A ring of 26 squares around 1/2 of a flux quantum

· · · A B C ·
· D E F G H ·
· I J K L M N
O P Q ○ ○ R ·
S T U V W X ·
· · Y Z · · ·

A flux f = 1/2 threads the hole ○, and the lettered unit squares are field-free, with Neumann walls. Bound the lowest eigenvalue λ₁ of the continuum magnetic Laplacian.

Bounds, including those on the difference between two levels, are rounded outwards (lower ones down, upper ones up). Gaps and that difference come from the printed bounds.

For an upper bound, let ψ have constant modulus, and let its phase change only across the strips from the hole to the outside: R and W of length 1; VZ of length 2; AFK, BGL and OPQ of length 3. They add like resistors, to Σ1/length = 7/2, so λ₁ ≤ π²/(26×7/2) ≤ 0.109.

From below, split ψ into its means on the squares and a remainder, which costs at least π². That gives 1/λ₁ ≤ 1/a + 1/π², where a is the lowest level of the squares' graph Laplacian, with the phase π on UV and YZ. Less 0.0317, that matrix has these Gaussian pivots:

square | neighbours | diagonal | pivot
A | B F | 1.9683 | 1.968
B | A C G | 2.9683 | 2.460
C | B H | 1.9683 | 1.562
D | E I | 1.9683 | 1.968
E | D F J | 2.9683 | 2.460
F | A E G K | 3.9683 | 2.922
G | B F H L | 3.9683 | 2.912
H | C G M | 2.9683 | 1.726
I | D J P | 2.9683 | 2.337
J | E I K Q | 3.9683 | 2.828
K | F J L | 2.9683 | 1.993
L | G K M | 2.9683 | 1.705
M | H L N R | 3.9683 | 2.265
N | M | 0.9683 | 0.527
O | P S | 1.9683 | 1.968
P | I O Q T | 3.9683 | 2.831
Q | J P U | 2.9683 | 1.747
R | M X | 1.9683 | 1.080
S | O T | 1.9683 | 1.330
T | P S U | 2.9683 | 1.279
U | Q T V Y | 3.9683 | 1.716
V | U W Z | 2.9683 | 2.386
W | V X | 1.9683 | 1.549
X | R W | 1.9683 | 0.353
Y | U Z | 1.9683 | 1.124
Z | V Y | 1.9683 | 0.0040

All 26 are positive, so a > 0.0317 and λ₁ ≥ 0.0315. On Crouzeix–Raviart triangles of diameter h:

h | edges | Liu's bound | linear Ritz | gap/Ritz | time
1 | 172 | 0.0346 | 0.0445 | 22% | 20 ms
1/2 | 656 | 0.0371 | 0.0411 | 9.7% | 40 ms
1/4 | 2560 | 0.0382 | 0.0398 | 4.0% | 70 ms
1/8 | 10112 | 0.03867 | 0.03929 | 1.6% | 0.3 s

Given Liu's bound on a higher level, Lehmann–Goerisch with quartic elements encloses two.

f | graph bound | given | λ₁ | λ₂ | strips' bound
1/16 | 0.000772 | λ₃ ≥ 0.326 | 0.0009357 to 0.0009359 | 0.1896 to 0.1897 | π²/5824 ≤ 0.00170
1/8 | 0.00306 | λ₃ ≥ 0.339 | 0.003715 to 0.003716 | 0.1781 to 0.1782 | π²/1456 ≤ 0.00678
1/4 | 0.0117 | λ₃ ≥ 0.378 | 0.01434 to 0.01435 | 0.1462 to 0.1463 | π²/364 ≤ 0.0272
3/8 | 0.0240 | λ₃ ≥ 0.418 | 0.02943 to 0.02944 | 0.1152 to 0.1153 | 9π²/1456 ≤ 0.0611
7/16 | 0.0294 | λ₃ ≥ 0.433 | 0.03612 to 0.03613 | 0.1043 to 0.1044 | 7π²/832 ≤ 0.0831
1/2 | 0.0315 | λ₃ ≥ 0.439 | 0.03897 to 0.03898 | 0.1000 to 0.1001 | π²/91 ≤ 0.109

At f = 1/2 they avoid crossing by 0.0610 to 0.0612, and the lower quartic state has these probabilities, in percent and uncertified:

  ·   ·   · 5.2 5.0 4.8   ·
  · 5.5 5.4 5.1 4.6 4.2   ·
  · 5.3 5.1 4.8 4.0 3.0 2.9
5.1 4.8 4.3   ○   ○ 1.1   ·
5.0 4.4 3.3 1.8 0.3 0.1   ·
  ·   · 2.8 2.1   ·   ·   ·